Kambe's coupling scheme for a Heisenberg magnet on a graph of six sites and twelve bonds

Site i has spin sᵢ and spin vector Sᵢ (ħ = 1). Find the lowest eigenvalue E₀, and the fields h at which the magnetization jumps when −hΣᵢ Sᵢᶻ is added, for
  (a) H = S₁·S₄ + S₁·S₅ + S₁·S₆ + S₂·S₄ + S₂·S₅ + S₂·S₆ + S₃·S₄ + S₃·S₅ + S₃·S₆ + S₄·S₅ + S₄·S₆ + 2S₅·S₆, with all spins 1/2
  (b) H = S₁·S₄ + S₁·S₅ + S₁·S₆ + S₂·S₄ + S₂·S₅ + S₂·S₆ + S₃·S₄ + S₃·S₅ + S₃·S₆ + S₄·S₅ + S₄·S₆ + S₅·S₆, with all spins 1/2
  (c) H = 2S₁·S₄ + 2S₁·S₅ + 2S₁·S₆ + 2S₂·S₄ + 2S₂·S₅ + 2S₂·S₆ + 2S₃·S₄ + 2S₃·S₅ + 2S₃·S₆ + 3S₄·S₅ + 3S₄·S₆ + 2S₅·S₆, with spin 1/2 on sites 1, 2 and 3; 3/2 on sites 4, 5 and 6
  (d) H = 2S₁·S₄ + 2S₁·S₅ + 2S₁·S₆ + 2S₂·S₄ + 2S₂·S₅ + 2S₂·S₆ + 2S₃·S₄ + 2S₃·S₅ + 2S₃·S₆ − 2S₄·S₅ − 2S₄·S₆ + 5S₅·S₆, with all spins 1/2

(a) Let A = S₂ + S₃, B = S₁ + A, C = S₅ + S₆, D = S₄ + C, S = B + D. Then
  H = 2S₅·S₆ + S₄·C + B·D = −(1/2)B² + (1/2)C² + (1/2)S² − 15/8.
These squares commute, a group of spin p has the square p(p + 1), and only the triangle rule ties their spins. For each spin of each group, keep the least sum of the terms within it, with the spins of its two parts that reach it:
  For A, spin 0 gives 0; 1 gives 0
  For B, spin 1/2 from (1/2, 0) gives −3/8; 3/2 from (1/2, 1) gives −15/8
  For C, spin 0 gives 0; 1 gives 1
  For D, spin 1/2 from (1/2, 0) gives 0; 3/2 from (1/2, 1) gives 1
  For S, spin 0 from (3/2, 3/2) gives −15/8 + 1 = −7/8; 1 from (3/2, 1/2) gives −15/8 + 1 = −7/8; 2 from (3/2, 1/2) gives −15/8 + 3 = 9/8; 3 from (3/2, 3/2) gives −15/8 + 1 + 6 = 41/8

So E₀ = −7/8 − 15/8 = −11/4, at total spin 0 or 1. Minimizing each square separately would give −15/4, 36% too low. The slopes of the lower convex hull of the last line are the fields: the magnetization jumps to 2 at h = 2 and to 3 at h = 4.

(b) With the same groups,
  H = S₅·S₆ + S₄·C + B·D = −(1/2)B² + (1/2)S² − 9/8.
The least partial sums are
  For A, spin 0 gives 0; 1 gives 0
  For B, spin 1/2 from (1/2, 0) gives −3/8; 3/2 from (1/2, 1) gives −15/8
  For C, spin 0 gives 0; 1 gives 0
  For D, spin 1/2 from (1/2, 0) gives 0; 3/2 from (1/2, 1) gives 0
  For S, spin 0 from (3/2, 3/2) gives −15/8; 1 from (3/2, 1/2) gives −15/8 + 1 = −7/8; 2 from (3/2, 1/2) gives −15/8 + 3 = 9/8; 3 from (3/2, 3/2) gives −15/8 + 6 = 33/8

So E₀ = −15/8 − 9/8 = −3, at total spin 0. Every square is at its own optimum. The magnetization jumps to 1 at h = 1, to 2 at h = 2 and to 3 at h = 3.

(c) With the same groups,
  H = 2S₅·S₆ + 3S₄·C + 2B·D = −B² − (1/2)C² + (1/2)D² + S² − 105/8.
The least partial sums are
  For A, spin 0 gives 0; 1 gives 0
  For B, spin 1/2 from (1/2, 0) gives −3/4; 3/2 from (1/2, 1) gives −15/4
  For C, spin 0 gives 0; 1 gives −1; 2 gives −3; 3 gives −6
  For D, spin 1/2 from (3/2, 2) gives −3 + 3/8 = −21/8; 3/2 from (3/2, 3) gives −6 + 15/8 = −33/8; 5/2 from (3/2, 3) gives −6 + 35/8 = −13/8; 7/2 from (3/2, 3) gives −6 + 63/8 = 15/8; 9/2 from (3/2, 3) gives −6 + 99/8 = 51/8
  For S, spin 0 from (3/2, 3/2) gives −15/4 − 33/8 = −63/8; 1 from (3/2, 3/2) gives −15/4 − 33/8 + 2 = −47/8; 2 from (3/2, 3/2) gives −15/4 − 33/8 + 6 = −15/8; 3 from (3/2, 3/2) gives −15/4 − 33/8 + 12 = 33/8; 4 from (3/2, 5/2) gives −15/4 − 13/8 + 20 = 117/8; 5 from (3/2, 7/2) gives −15/4 + 15/8 + 30 = 225/8; 6 from (3/2, 9/2) gives −15/4 + 51/8 + 42 = 357/8

So E₀ = −63/8 − 105/8 = −21, at total spin 0. Minimizing each square separately would give −45/2, 7.1% too low. The magnetization jumps to 1 at h = 2, to 2 at h = 4, to 3 at h = 6, to 4 at h = 21/2, to 5 at h = 27/2 and to 6 at h = 33/2.

(d) With the same groups,
  H = 5S₅·S₆ − 2S₄·C + 2B·D = −B² + (7/2)C² − 2D² + S² − 3.
The least partial sums are
  For A, spin 0 gives 0; 1 gives 0
  For B, spin 1/2 from (1/2, 0) gives −3/4; 3/2 from (1/2, 1) gives −15/4
  For C, spin 0 gives 0; 1 gives 7
  For D, spin 1/2 from (1/2, 0) gives −3/2; 3/2 from (1/2, 1) gives 7 − 15/2 = −1/2
  For S, spin 0 from (3/2, 3/2) gives −15/4 − 1/2 = −17/4; 1 from (3/2, 1/2) gives −15/4 − 3/2 + 2 = −13/4; 2 from (3/2, 1/2) gives −15/4 − 3/2 + 6 = 3/4; 3 from (3/2, 3/2) gives −15/4 − 1/2 + 12 = 31/4

So E₀ = −17/4 − 3 = −29/4, at total spin 0. Minimizing each square separately would give −57/4, 97% too low. The magnetization jumps to 1 at h = 1, to 2 at h = 4 and to 3 at h = 7.